Second-order bounds on the dipole moment μ_y of methylenephosphorane

Methylenephosphorane, CH₅P, has the SMILES C=[PH3], whose order numbers its heavy atoms. The conformer taken has these (x, y, z) in Å and their images under x → −x: C1 (0, −0.16, 1.06), P2 (0, 0.02, −0.59), H on C1 (−0.92, 0.04, 1.60), H on P2 (0, 1.23, −1.38), H on P2 (−1.14, −0.59, −1.15). Ĥ is the Coulomb Hamiltonian of 8 electrons (18 more are frozen) in 8 orbitals: 8a′² 9a′² 3a″² 10a′² of Hartree–Fock (RHF) in cc-pVDZ, and the span of their 4 most occupied MP2 natural virtuals. Its rounded integrals define a finite-basis problem, not the continuum one. Energies are in Eh, with totals counted from E(RHF) = −381.417 Eh. The Fock levels are 8a′ −0.561 (48% on H), 9a′ −0.520, 3a″ −0.508 (57% on H), 10a′ −0.281 (80% on C1), 11a′ 0.400 (42% on P2), 4a″ 0.490, 12a′ 0.589 (48% on C1) and 5a″ 0.701 (50% on C1). Percentages are uncertified weights of orbitals on atoms (all H together) and, below, of vectors in excitations i → a of the RHF determinant (only the largest are listed).

ψ is the lowest of 900 ¹A′ states (in Cs), and A is the dipole moment μ_y, Σqy over all charges q, about the centre of nuclear charge (in D). Operators are projected on these states. Enclose ⟨A⟩ in ψ with a width quadratic in the error of the trial states φ: the normalized Møller–Plesset wavefunctions through a given order. A sharp floor under the second level may be used. Bounds are rounded outwards. Widths are taken from the printed bounds; other table entries, intermediate steps and diagnostics use unrounded values.

As exceptions, shares of the width and ratios quoted in the text come from the printed numbers. The bound s on the sine of φ's angle to ψ is rounded up.

The one-electron matrix of A has the rounded eigenvalues −3.81, −1.07, −0.26, 0.11, 0.86, 0.96, 1.25, 1.65, and the frozen electrons add 1.78. Filling the unrounded ones from either end with 4 pairs gives A₋ = −8.3 ≤ A ≤ A₊ = 11.3. The second ¹A′ level (83% 10a′ → 11a′), rounded down, is β = 0.368. A verified Cholesky factorization of Ĥ − β plus a rank-one term proves that only ψ lies below it (this step needs the whole matrix, and is not timed below). Let E and a be the means in φ, r = (Ĥ − E)φ, σ = ‖r‖ and f = (A − a)φ. By Temple and Eckart, the sine of φ's angle to ψ is at most s = σ/√(σ² + (β − E)²).

For x ⊥ φ, subtracting [Ĥ, |x⟩⟨φ| − |φ⟩⟨x|] from A leaves ⟨A⟩ unchanged since ψ is an eigenstate (the hypervirial theorem). In φ, the mean becomes a′ = a − 2⟨r, x⟩ and the spread ρ = ‖f − Kx‖, where K is Ĥ − E projected off φ. Splitting ψ along and across φ then puts ⟨A⟩ between a′ ∓ 2sρ + s²(A∓ − a′ ∓ 2σ‖x‖), and solving Kx ≈ f removes the term linear in s.

Order 3 has E = −0.0487 and σ = 0.007491, so s = 0.007491/√(0.007491² + 0.4167²) ≈ 0.0180. It has a = 0.51873, ‖f‖ = 2.950 and ⟨r, f⟩ = 0.000264. On f, K has mean 0.71590 and root mean square 0.75098, so the best multiple is x = (0.71590/0.75098²) f = 1.27 f, with ρ = 2.950×√(1 − (0.71590/0.75098)²) ≈ 0.891. With x minimizing ρ among m vectors f, Kf, …:
m | ms | ρ | ‖x‖ | a′ | 2sρ | lower | upper
0 | – | 2.95 | 0 | 0.51873 | 0.106 | 0.40 | 0.63
1 | 2 | 0.891 | 3.75 | 0.51806 | 0.0320 | 0.483 | 0.554
2 | 6 | 0.443 | 4.27 | 0.51770 | 0.0159 | 0.498 | 0.538
4 | 11 | 0.146 | 4.59 | 0.51643 | 0.00524 | 0.508 | 0.526
8 | 16 | 0.0202 | 4.66 | 0.51582 | 0.000726 | 0.5122 | 0.5201
16 | 23 | 0.000119 | 4.66 | 0.51577 | 4.27×10⁻⁶ | 0.5128 | 0.5193

At m = 16 the bounds are 0.51577 − 4.27×10⁻⁶ − 0.000323×(8.82 + 0.070) and 0.51577 + 4.27×10⁻⁶ + 0.000323×(10.78 + 0.070). The two terms in ρ are then 0.13% of the width, against 92% at m = 0. The last x is 49% 10a′ → 11a′, 25% 8a′ → 11a′ and 9.2% 9a′ → 11a′, and its largest contributions to a′ − a are −0.0048 (10a′ → 11a′), 0.0037 (8a′ → 11a′) and −0.0013 (10a′² → 11a′²).

Diagonalization gives 0.515743, from which these errors are counted. Each row uses the first m within 15% of its best width, and the last column divides its width by 0.0178, the distance from RHF's 0.5335 to the uncertified true 0.5157 (A₋ or A₊ marks a bound no better than that):
φ | dimension | σ | s | error of a | of the last a′ | width at m = 0 | m used | lower | upper | relative width
RHF | 1 | 0.280 | 0.606 | 0.018 | 0.040 | 16 | 2 | −5 | 7 | 670
order 1 | 81 | 0.0720 | 0.172 | −0.0059 | 0.0027 | 2.7 | 8 | 0.22 | 0.87 | 37
order 2 | 611 | 0.0216 | 0.0520 | 0.0082 | 0.00024 | 0.68 | 8 | 0.489 | 0.549 | 3.4
order 3 | 891 | 0.00749 | 0.0180 | 0.0030 | 2.8×10⁻⁵ | 0.23 | 16 | 0.5128 | 0.5193 | 0.37
order 4 | 900 | 0.00274 | 0.00657 | 0.0015 | 3.1×10⁻⁶ | 0.079 | 16 | 0.51536 | 0.51622 | 0.048
order 6 | 900 | 0.000399 | 0.000958 | 0.00024 | 3.6×10⁻⁸ | 0.012 | 16 | 0.515735 | 0.515754 | 0.0011

From order 1 to order 6, s falls 180-fold, the plain width 220-fold and the corrected one 34000-fold. The RHF value, 0.5335157, is first excluded by order 3, and order 6 proves that correlation in this space lowers ⟨A⟩ by 0.017761 to 0.017781 D. ⟨A⟩ is positive, as order 1 is the first to prove. Of the uncertified shift, −0.0178, changes of occupation (chiefly 9a′ −0.016, 3a″ −0.012, 10a′ −0.032, 11a′ +0.032 and 12a′ +0.017) supply −0.0352. The other 0.0174 is off-diagonal, A_pq times the density matrix, with its largest terms from 10a′–11a′ (2×1.27×(−0.0165) ≈ −0.042), 8a′–11a′ (2×1.28×0.0146 ≈ 0.037) and 3a″–5a″ (2×0.566×0.0105 ≈ 0.012).